Local energies for the spin-1/2 XXZ model on a ring of eight sites

The bonds ⟨ij⟩ are 1–2, 1–8, 2–3, 3–4, 4–5, 5–6, 6–7, 7–8. H = Σ J [SᵢˣSⱼˣ + SᵢʸSⱼʸ + Δ SᵢᶻSⱼᶻ], in the sector whose total Sᶻ is N below its maximum. Enclose the lowest eigenvalue E₀ for
  (a) N = 3; J = 4; Δ = 1/2
  (b) N = 3; J = 4; Δ = −1/2

Bounds are rounded outwards (lower ones down, upper ones up). Percentages come from the rounded numbers as printed.

(a) Turn sites 1, 3, 5 and 7 by π about z, which reverses the sign of the transverse terms (Marshall). No off-diagonal element is positive, so by Perron–Frobenius some ground state is nonnegative and has every symmetry. Up to the site permutations (1 2 3 4 5 6 7 8) and (1 3)(4 8)(5 7), the amplitudes (with their weights) are ψ₁ on ↓↓↓↑↑↑↑↑ (8), ψ₂ on ↓↓↑↓↑↑↑↑ (16), ψ₃ on ↓↓↑↑↓↑↑↑ (16), ψ₄ on ↓↑↓↑↓↑↑↑ (8), ψ₅ on ↓↑↓↑↑↓↑↑ (8). The weight w counts the configurations that share an amplitude. H is symmetric for the squared norm Σ wψ², and ⟨H⟩ = Σ wψ(Hψ)/Σ wψ². On the amplitudes, H acts as
  (Hψ)₁ = 2ψ₁ − 4ψ₂
  (Hψ)₂ = −2ψ₁ − 2ψ₂ − 2ψ₃ − 2ψ₄
  (Hψ)₃ = −2ψ₂ − 2ψ₃ − 2ψ₄ − 2ψ₅
  (Hψ)₄ = −4ψ₂ − 4ψ₃ − 2ψ₄ − 4ψ₅
  (Hψ)₅ = −4ψ₃ − 4ψ₄ − 6ψ₅
The row sums are −2, −8, −8, −14, −14, so E₀ ≥ −14 (Gershgorin).

For any positive ψ, the lowest level is a weighted average of the entry-by-entry ratios Hψ/ψ, as the overlap of ψ with that nonnegative ground state shows. So the least ratio is a lower bound (Barta), while ⟨H⟩ is an upper bound. ψ = (1, 2, 3, 5, 6) gives Hψ = (−6, −22, −32, −54, −68), with ratios of about −6, −11, −10.67, −10.8, −11.33. The least gives E₀ ≥ −34/3 ≥ −11.3334, and ⟨H⟩ = (−48 − 704 − 1536 − 2160 − 3264)/(8 + 64 + 144 + 200 + 288) = −241/22 ≤ −10.9545.

ψ = (2, 6, 9, 15, 19) gives Hψ = (−20, −64, −98, −166, −210), with ratios of about −10, −10.67, −10.89, −11.07, −11.05. The least gives E₀ ≥ −166/15 ≥ −11.0667, and ⟨H⟩ = (−320 − 6144 − 14112 − 19920 − 31920)/(32 + 576 + 1296 + 1800 + 2888) = −2263/206 ≤ −10.9854.

ψ = (6, 17, 26, 44, 56) gives Hψ = (−56, −186, −286, −484, −616), with ratios of about −9.33, −10.94, −11, −11, −11. The least gives E₀ ≥ −11, and ⟨H⟩ = (−2688 − 50592 − 118976 − 170368 − 275968)/(288 + 4624 + 10816 + 15488 + 25088) ≤ −10.9866.

Hence −11 ≤ E₀ ≤ −10.9866, a gap of 0.15% of the trial energy's depth below the best unsymmetrized configuration (at −2). Numerically (uncertified) E₀ ≈ −10.9879, so the lower bound has 90% of the slack.

(b) Now
  (Hψ)₁ = −2ψ₁ − 4ψ₂
  (Hψ)₂ = −2ψ₁ − 2ψ₂ − 2ψ₃ − 2ψ₄
  (Hψ)₃ = −2ψ₂ − 2ψ₃ − 2ψ₄ − 2ψ₅
  (Hψ)₄ = −4ψ₂ − 4ψ₃ + 2ψ₄ − 4ψ₅
  (Hψ)₅ = −4ψ₃ − 4ψ₄ − 2ψ₅
The row sums are −6, −8, −8, −10, −10, so E₀ ≥ −10.

ψ = (3, 4, 4, 5, 5) gives Hψ = (−22, −32, −36, −42, −46), with ratios of about −7.33, −8, −9, −8.4, −9.2. The least gives E₀ ≥ −46/5 = −9.2, and ⟨H⟩ = (−528 − 2048 − 2304 − 1680 − 1840)/(72 + 256 + 256 + 200 + 200) = −350/41 ≤ −8.5365.

ψ = (7, 11, 14, 16, 18) gives Hψ = (−58, −96, −118, −140, −156), with ratios of about −8.29, −8.73, −8.43, −8.75, −8.67. The least gives E₀ ≥ −35/4 = −8.75, and ⟨H⟩ = (−3248 − 16896 − 26432 − 17920 − 22464)/(392 + 1936 + 3136 + 2048 + 2592) ≤ −8.6064.

ψ = (28, 46, 57, 67, 75) gives Hψ = (−240, −396, −490, −578, −646), with ratios of about −8.57, −8.61, −8.60, −8.63, −8.61. The least gives E₀ ≥ −578/67 ≥ −8.6269, and ⟨H⟩ = (−53760 − 291456 − 446880 − 309808 − 387600)/(6272 + 33856 + 51984 + 35912 + 45000) ≤ −8.6086.

Hence −8.6269 ≤ E₀ ≤ −8.6086, a gap of 0.28% of the trial energy's depth below the best unsymmetrized configuration (at −2). Numerically E₀ ≈ −8.6087, so the lower bound has over 99% of the slack.